Three polarized electrons on a sphere around a monopole

Three polarized electrons move on a continuous sphere of radius R = 1 bohr, pierced evenly by ten flux quanta (all Landau levels, no Zeeman term). In units of R and ħ²/mR², and with kinetic momenta π, H = Σ½πᵢ² + ΣV over three pairs, with V = 1/r along the chord r. E is the lowest level with L = 0.

Bounds are rounded outwards (lower ones down, upper ones up). Gaps come from the printed numbers.

Shells l = 5, 6, 7, 8, … have energies 2.5, 8.5, 15.5, 23.5, … This symmetry first occurs in the configuration (5)³, and has 1, 1, 1, 1, 1, 1, 1, … multiplets at kinetic energies 7.5, 19.5, 20.5, 26.5, 32.5, 33.5, 34.5, … So r ≤ 2 gives E ≥ 7.5 + 3 × 0.5 = 9.

In Legendre polynomials 1/r = ΣPₖ and r = 4/3 − (4/5)P₁ − (4/21)P₂ − (4/45)P₃ − (4/77)P₄ − … By exchange symmetry and angular momentum J, that state and the first of some other symmetries have these numbers of pairs.
pair | J | ⟨1/r⟩ = ⟨P₀⟩ + ⟨P₁⟩ + … | ⟨r⟩ | L = 0 | L = 2 | L = 3 | L = 5
(5)², antisymmetric | 1 | 1 − 29/36 + 27/52 − 24/91 + 4/39 + … = 1265/2394 | 2750/1449 | 0 | 0 | 0 | 26/55
(5)², antisymmetric | 3 | 1 − 2/3 + 44/169 − 129/8281 − 23/507 + … ≈ 0.55334 | 1.8201 | 0 | 40/33 | 4/11 | 672/715
(5)², antisymmetric | 5 | 1 − 5/12 − 55/676 + 180/1183 − 20/507 + … ≈ 0.60877 | 1.6710 | 3 | 28/39 | 25/13 | 15/26
(5)², antisymmetric | 7 | 1 − 1/18 − 99/338 + 24/1183 + 32/507 + … ≈ 0.72946 | 1.4286 | 0 | 153/143 | 102/143 | 2/143
(5)², antisymmetric | 9 | 1 + 5/12 − 45/676 − 180/1183 − 12/169 + … ≈ 1.1080 | 1.0305 | 0 | 0 | 0 | 285/286
For L = 0, first order is 7.5 + 1 × (1.8263), so E ≤ 9.327. Bazley's V ≥ Π(ΠV⁻¹Π)⁻¹Π, with Π projecting on this configuration, puts 1/⟨r⟩ for ⟨1/r⟩, giving 7.5 + 1 × (1.7953) ≈ 9.295. The untouched levels start at 19.5, so E ≥ 9.295.

Projecting V + c on all products under a kinetic cut leaves the others above cut − 3c. For example 1/(V + 14.7) ≈ 0.0639 − 0.00346P₁ − 0.00303P₂ − 0.00270P₃ − … Against Rayleigh–Ritz there, relative to the Coulomb shift 1.83:
cut | multiplets | c | lower | upper | gap | time
26.5 | 3 | 5.7 | 9.32566 | 9.32586 | 0.011% | 80 ms
37.5 | 7 | 9.3 | 9.325783 | 9.325798 | 0.00082% | 0.37 s
53.5 | 15 | 14.7 | 9.325792 | 9.325795 | 0.00016% | 20 s (with set-up for all rows)
At the last cut c = 0 would give 9.325769. Altogether 9.325792 ≤ E ≤ 9.325795. In the trial state's main configurations, the projected (and trial) state has weight 1.000 (1.000) in (5)³, and its pairs average P₁ ≈ −0.417 (−0.417), P₂ ≈ −0.082 (−0.082) and P₃ ≈ 0.154 (0.154).

The same method encloses those other symmetries' lowest levels.
symmetry | first in | first order | lowest level | against E
L = 2 | (5)³ | 7.5 + 1 × (0.6707 + 0.4371 + 0.7805) ≈ 9.388 | [9.38602, 9.38608] | 0.060225 to 0.060288 above
L = 3 | (5)³ | 7.5 + 1 × (0.2012 + 1.1707 + 0.5203) ≈ 9.392 | [9.39003, 9.39007] | 0.064235 to 0.064278 above
L = 5 | (5)³ | 7.5 + 1 × (0.2498 + 0.5201 + 0.3512 + 0.0102 + 1.1041) ≈ 9.735 | [9.7101, 9.7119] | 0.384305 to 0.386108 above